Is there a gap in a four-state chain with the moves 02 ↔ 20, 11 ↔ 30 and 12 ↔ 21?

Each site of an infinite chain has the states |0⟩, |1⟩, |2⟩, |3⟩, and H = Σhᵢ, where hᵢ acts on 2 consecutive sites as P₁ + P₂ + P₃ + P₄, with orthogonal projectors on
P₁: 2|02⟩ − 3|20⟩
P₂: 2|11⟩ − |30⟩
P₃: 2|12⟩ − 3|21⟩
P₄: |22⟩
Bound Δ, the infimum of the positive spectrum over all finite defects and domain walls between zero-energy states.

All bounds are rounded outwards (lower ones down, upper ones up). The percentage width comes from the printed bounds.

The moves conserve the counts N(2) and N(1) + 2N(3). Up to period 3, the repeating patterns on which no term acts are 0, 3, 01, 13, 23, 001, 031, 133 and 233.

Upper bounds. H maps a finite defect in such patterns only to other shapes and positions of it, and any positive level among these is at least Δ (z is the Bloch phase per step, tried at ±1). A search of hundreds of defects for low levels gave these examples:
- …333 000… and …333 11 000… form a closed class, which stays in place. On it 5H = [[1,−2], [−2,4]]. Here there is 1 zero mode, and the next level is 1.
- …000 2 000… only hops, in steps of 1. On it 13H = 13 − 6z − 6z⁻¹. At z = 1 this is 1/13.
- …333 01112 333… belongs to a closed class of 48 shapes, which stays in place. Here there is 1 zero mode, and the next level is at most 0.03028.
- …333 023 0101… reaches more than 1000 shapes. Keeping 3, 10, 40, 200, 1000 of them, always adding the narrowest neighbour (widths up to 4, 4, 6, 25, 125), and minimizing ⟨H²⟩/⟨H⟩, which ignores zero modes, gives Δ ≤ 0.974, 0.387, 0.0991, 0.0261, 0.0261.

On 3 sites, h₁+h₂ splits the strings on which it acts into connected classes:
002 020 200 (and 2 more with this spectrum): [[4,−6,0], [−6,13,−6], [0,−6,9]]/13, eigenvalues 0, 7/13, 19/13
011 030 (and 6 more with this spectrum): [[4,−2], [−2,1]]/5, eigenvalues 0, 1
022 202 220 (and 1 more with this spectrum): [[17,−6,0], [−6,13,−6], [0,−6,22]]/13, eigenvalues 7/13, 19/13, 2
111 130 301: [[8,−2,−2], [−2,1,0], [−2,0,1]]/5, eigenvalues 0, 1/5, 9/5
112 121 211 230 302 320: [[72,−30,0,0,−26,0], [−30,65,−30,0,0,0], [0,−30,97,−26,0,0], [0,0,−26,13,0,0], [−26,0,0,0,33,−30], [0,0,0,0,−30,45]]/65, characteristic polynomial x(13x − 7)(x − 1)(13x − 19)(65x² − 130x + 9), eigenvalues 0, (65 − 2√910)/65, 7/13, 1, 19/13, …
222: 2
223 (and 1 more with this spectrum): 1

Lower bounds. Let εₘ be the least nonzero level of m consecutive terms with open ends. Terms more than 1 apart commute, so their products are ≥ 0, and ‖h‖ ≤ 1. Squaring the block and adding its translates, as Knabe did, then gives Δ ≥ (mεₘ − 1)/(m − 1), which no length below makes positive. More flexibly, a semidefinite program makes Σᵢⱼhᵢhⱼ/(m − |i − j|) − γΣhᵢ/m + Y⊗1 − 1⊗Y ≥ 0 on the block, where Y acts on the excited states of m − 1 terms, within each class of strings that they connect. Over all translates Y cancels and only distant products are missing, so H² ≥ γH and Δ ≥ γ.
m | largest matrix | εₘ ≥ | in the class of | unknowns in Y | γ | seconds
2 | 6 | 0.0718 | 112 | 4 | fails (≈ −0.80) | 0.03
3 | 12 | 0.0456 | 1112 | 49 | fails (≈ −0.13) | 0.09
4 | 30 | 0.0376 | 01112 | 433 | fails (≈ −0.0028) | 0.5
5 | 75 | 0.0302 | 111112 | 3422 | 0.0120 | 18
6 | 175 | 0.0263 | 0111112 | – | not run | 0.9

What mattered at m = 5. Each version of that inequality is limited by a worst block state (uncertified), whose products at distance 0, 1, … add up to about the best γ, in units of its energy. With Y = 0 it has 14, 17, 6, 35, 28% of its energy on successive terms, whereas Y forces equal shares.
version | % of its energy in the leading parts of h | products by distance | γ
Y = 0 | P₃: 67, P₂: 27, P₁: 6 | 1.000, −1.231, 0.046, 0.003, 0.0002 | none
no products beyond distance 1 | P₃: 57, P₂: 40, P₁: 2, P₄: 1 | 1.000, −1.280 | none
full | P₃: 70, P₂: 29, P₁: 1, the rest: <1 | 1.0000, −1.1505, 0.1591, 0.0032, 0.0002 | 0.0120

So 0.0120 ≤ Δ ≤ 0.0261, a width of 54% of the upper bound.